Order of two Bloch levels at Γ in a face-centred cubic lattice with space group F4₁32

A particle in the infinite continuum has H = −∇² + V, with

V = 2.5 C₁ − 0.3 C₂ − 0.8 C₃ + 0.4 C₄
C₁ = cos x cos y cos z + sin x sin y sin z
C₂ = cos(2x + 2y) + cos(2x − 2y) + cyclic
C₃ = cos 3x cos y cos z − sin 3x sin y sin z + cyclic
C₄ = cos 4x cos 2y − cos 4x cos 2z + cyclic

Lengths are in units of a/2π and energies of (2πħ/a)²/2m, for a cube of side a. Reciprocal vectors G = (h, j, l) have integer entries that are all even or all odd, and |G|² = h² + j² + l².

At Bloch vector k = (0, 0, 0), sector A is even under (x, y, z) → (y, −z, −x), and odd under (−x + π/2, −z + π/2, −y + π/2). Sector B is even under (−y, z, −x) and (x + π/2, −z + π/2, y + π/2). Bound their lowest levels, E_A and E_B, and Δ = E_B − E_A. “+ cyclic” adds the two images, under x → y → z → x, of all the terms before it in its sum.

Bounds are rounded outwards (lower ones down, upper ones up). Percentages and bounds on Δ come from the printed numbers.

Term by term V ≥ −(2.5×2 + 0.3×6 + 0.8×6 + 0.4×6) = −14, and subdividing the cell proves V ≥ v = −3.47.

Sector A has symmetrized waves of kinetic energy 3, 4, 11, …, of which eleven are needed.

function | kinetic energy t | mean square
f₁ = cos x cos y cos z − sin x sin y sin z | 3 | 1/4
f₂ = cos 2x + cos 2y + cos 2z | 4 | 3/2
f₃ = cos 3x cos y cos z + sin 3x sin y sin z + cyclic | 11 | 3/4
f₄ = cos 2x cos 2y cos 2z | 12 | 1/8
f₅ = cos 3x cos 3y cos z − sin 3x sin 3y sin z + cyclic | 19 | 3/4
f₆ = cos 4x cos 2y + cos 4x cos 2z + cyclic | 20 | 3/2
f₇ = sin 4x sin 2y sin 2z + cyclic | 24 | 3/8
f₈ = cos 5x cos y cos z − sin 5x sin y sin z + cyclic | 27 | 3/4
f₉ = cos 5x cos 3y cos z + sin 5x sin y sin 3z + cyclic | 35 | 3/4
f₁₀ = sin 5x sin 3y sin z + cos 5x cos y cos 3z + cyclic | 35 | 3/4
f₁₁ = cos 6x cos 2y − cos 6x cos 2z + cyclic | 40 | 3/2

C₁f₁ = (1/4) f₂ + (1/4) f₄
C₂f₁ = (3/2) f₁ + f₃ + (1/2) f₅
C₃f₁ = (1/4) f₂ + (3/4) f₄ + (1/4) f₆ − (1/4) f₇
C₄f₁ = (1/4) f₉ − (1/4) f₁₀
Vf₁ = −0.45 f₁ + 0.425 f₂ − 0.3 f₃ + 0.025 f₄ − 0.15 f₅ − 0.2 f₆ + 0.2 f₇ + 0.1 f₉ − 0.1 f₁₀
C₁f₂ = (3/2) f₁ + (1/2) f₃
C₂f₂ = 2 f₂ + 6 f₄ + f₆
C₃f₂ = (3/2) f₁ + f₃ + f₅ + (1/2) f₈
C₄f₂ = (1/2) f₁₁
Vf₂ = 2.55 f₁ − 0.6 f₂ + 0.45 f₃ − 1.8 f₄ − 0.8 f₅ − 0.3 f₆ − 0.4 f₈ + 0.2 f₁₁

So f₁ has energy θ = 3 − 0.45 = 2.55, and squared couplings (after normalization) w₂ = 0.425²×6 = 1.08375, w₃ = 0.3²×3 = 0.27, w₄ = 0.025²/2 = 0.0003125, w₅ = 0.15²×3 = 0.0675, w₆ = 0.2²×6 = 0.24, w₇ = 0.2²×(3/2) = 0.06, w₉ = 0.1²×3 = 0.03 and w₁₀ = 0.1²×3 = 0.03. Orthogonal to f₁ and f₂, H ≥ t + v ≥ 11 − 3.47 = 7.53. So E = 1.76 is a lower bound if the Schur complement of H − E on f₁ and f₂ is nonnegative. Each other function lowers that by at most the product of its couplings over t + v − E, which leaves 1/4 × [[a, b], [b, c]], with
a = 0.79 − 0.27/5.77 − 0.0003125/6.77 − 0.0675/13.77 − 0.24/14.77 − 0.06/18.77 − 0.06/29.77 ≥ 0.716
c = 9.84 − 0.6075/5.77 − 1.62/6.77 − 1.92/13.77 − 0.54/14.77 − 0.48/21.77 − 0.24/34.77 ≥ 9.29
|b| = |2.55 + 0.405/5.77 + 0.0225/6.77 − 0.36/13.77 − 0.36/14.77| ≤ 2.573
As a > 0 and ac ≥ b², E_A ≥ 1.76. From above, f₁ + u f₂ has energy (2.55 + 5.1 u + 20.4 u²)/(1 + 6 u²), and u = −0.27 gives E_A ≤ 1.86.

Sector B starts at t = 0, 3, 8, …, of which eleven are needed.

function | t | mean square
g₁ = 1 | 0 | 1
g₂ = cos x cos y cos z + sin x sin y sin z | 3 | 1/4
g₃ = cos(2x + 2y) + cos(2x − 2y) + cyclic | 8 | 3
g₄ = cos 3x cos y cos z − sin 3x sin y sin z + cyclic | 11 | 3/4
g₅ = sin 2x sin 2y sin 2z | 12 | 1/8
g₆ = cos 4x + cos 4y + cos 4z | 16 | 3/2
g₇ = cos 3x cos 3y cos z + sin 3x sin 3y sin z + cyclic | 19 | 3/4
g₈ = cos 4x cos 2y − cos 4x cos 2z + cyclic | 20 | 3/2
g₉ = cos 4x cos 2y cos 2z + cyclic | 24 | 3/8
g₁₀ = cos 5x cos 3y cos z − sin 5x sin y sin 3z + cyclic | 35 | 3/4
g₁₁ = sin 5x sin 3y sin z − cos 5x cos y cos 3z + cyclic | 35 | 3/4

C₁g₁ = g₂
C₂g₁ = g₃
C₃g₁ = g₄
C₄g₁ = g₈
Vg₁ = 2.5 g₂ − 0.3 g₃ − 0.8 g₄ + 0.4 g₈
C₁g₂ = (1/4) g₁ + (1/8) g₃ + (1/4) g₅
C₂g₂ = (3/2) g₂ + g₄ + (1/2) g₇
C₃g₂ = (1/4) g₃ − (3/4) g₅ + (1/4) g₆ + (1/4) g₉
C₄g₂ = (1/4) g₁₀ + (1/4) g₁₁
Vg₂ = 0.625 g₁ − 0.45 g₂ + 0.1125 g₃ − 0.3 g₄ + 1.225 g₅ − 0.2 g₆ − 0.15 g₇ − 0.2 g₉ + 0.1 g₁₀ + 0.1 g₁₁

Here θ = 0, and w₂ = 2.5²/4 = 1.5625, w₃ = 0.3²×3 = 0.27, w₄ = 0.8²×(3/4) = 0.48 and w₈ = 0.4²×(3/2) = 0.24. Keeping g₁ and g₂, with E = −0.64 below 8 − 3.47:
a = 0.64 − 0.27/5.17 − 0.48/8.17 − 0.24/17.17 ≥ 0.515
c = 0.7975 − (243/6400)/5.17 − 0.0675/8.17 − (2401/12800)/9.17 − 0.06/13.17 − 0.016875/16.17 − 0.015/21.17 − 0.015/32.17 ≥ 0.754
|b| = |0.625 + 0.10125/5.17 − 0.18/8.17| ≤ 0.623
As a > 0 and ac ≥ b², E_B ≥ −0.64. From above, g₁ + u g₂ has energy (1.25 u + 0.6375 u²)/(1 + 0.25 u²), and u = −0.82 gives E_B ≤ −0.51.

So far −2.5 ≤ Δ ≤ −2.27, which already puts B lower. Now let P project on a sector's n functions of least kinetic energy, listed above or not. Ritz's upper bound ignores the rest. Schur's lower bound keeps the couplings to them, but lowers V to −3.47 among them. Aronszajn's lowers W = V + 3.47 ≥ 0 to WP(PWP)⁻¹PW, and also bounds the second level, which Temple's inequality needs.

sector | n | Ritz (upper) | Schur | Aronszajn | Temple | (upper − best lower)/splitting | time
A | 1 | 2.55 | 0.08 | 0.38 | −1.83 | 91% | 4 ms
A | 3 | 1.809 | 1.783 | 1.784 | 1.681 | 1.0% | 4 ms
A | 7 | 1.7928 | 1.7900 | 1.7900 | 1.7601 | 0.12% | 5 ms
A | 16 | 1.7903629 | 1.7903536 | 1.7903536 | 1.7901467 | 0.00039% | 6 ms
B | 1 | 0.00 | −1.56 | −1.29 | −2.34 | 54% | 4 ms
B | 3 | −0.560 | −0.605 | −0.604 | −0.705 | 1.8% | 5 ms
B | 7 | −0.588 | −0.600 | −0.600 | −0.645 | 0.50% | 4 ms
B | 16 | −0.597315 | −0.597334 | −0.597334 | −0.597565 | 0.00080% | 5 ms

Hence −2.3876969 ≤ Δ ≤ −2.3876686, and B is lower. Among all the levels at this k (uncertified), E_A is band 2 and E_B is band 1.

First-order perturbation theory gives Δ = −2.55. Second order gives 2.55 − 1.08375/1 − 0.27/8 − 0.0003125/9 − 0.0675/16 − 0.24/17 − 0.06/21 − 0.06/32 ≈ 1.4094 for A, which is provably too low, by about 16% of |Δ|. For B it gives 0 − 1.5625/3 − 0.27/8 − 0.48/11 − 0.24/20 ≈ −0.6102, which is provably too low, by about 0.54% of |Δ|.

Against E_A ≈ 1.790354 (from a more precise calculation), at n = 7 the Ritz value, 1.792792, is 0.002438 too high and the Schur bound, 1.790041, is 0.000313 too low. The omitted part of the state has mean kinetic energy 31 and mean potential −0.2 (uncertified), where the bound assumes −3.47. Giving every omitted function the least of their kinetic energies, 27, makes the Schur bound 1.789427, which multiplies its error by 3.0. Using the floor −14 instead makes the Schur bound 1.788054, which multiplies its error by 7.3.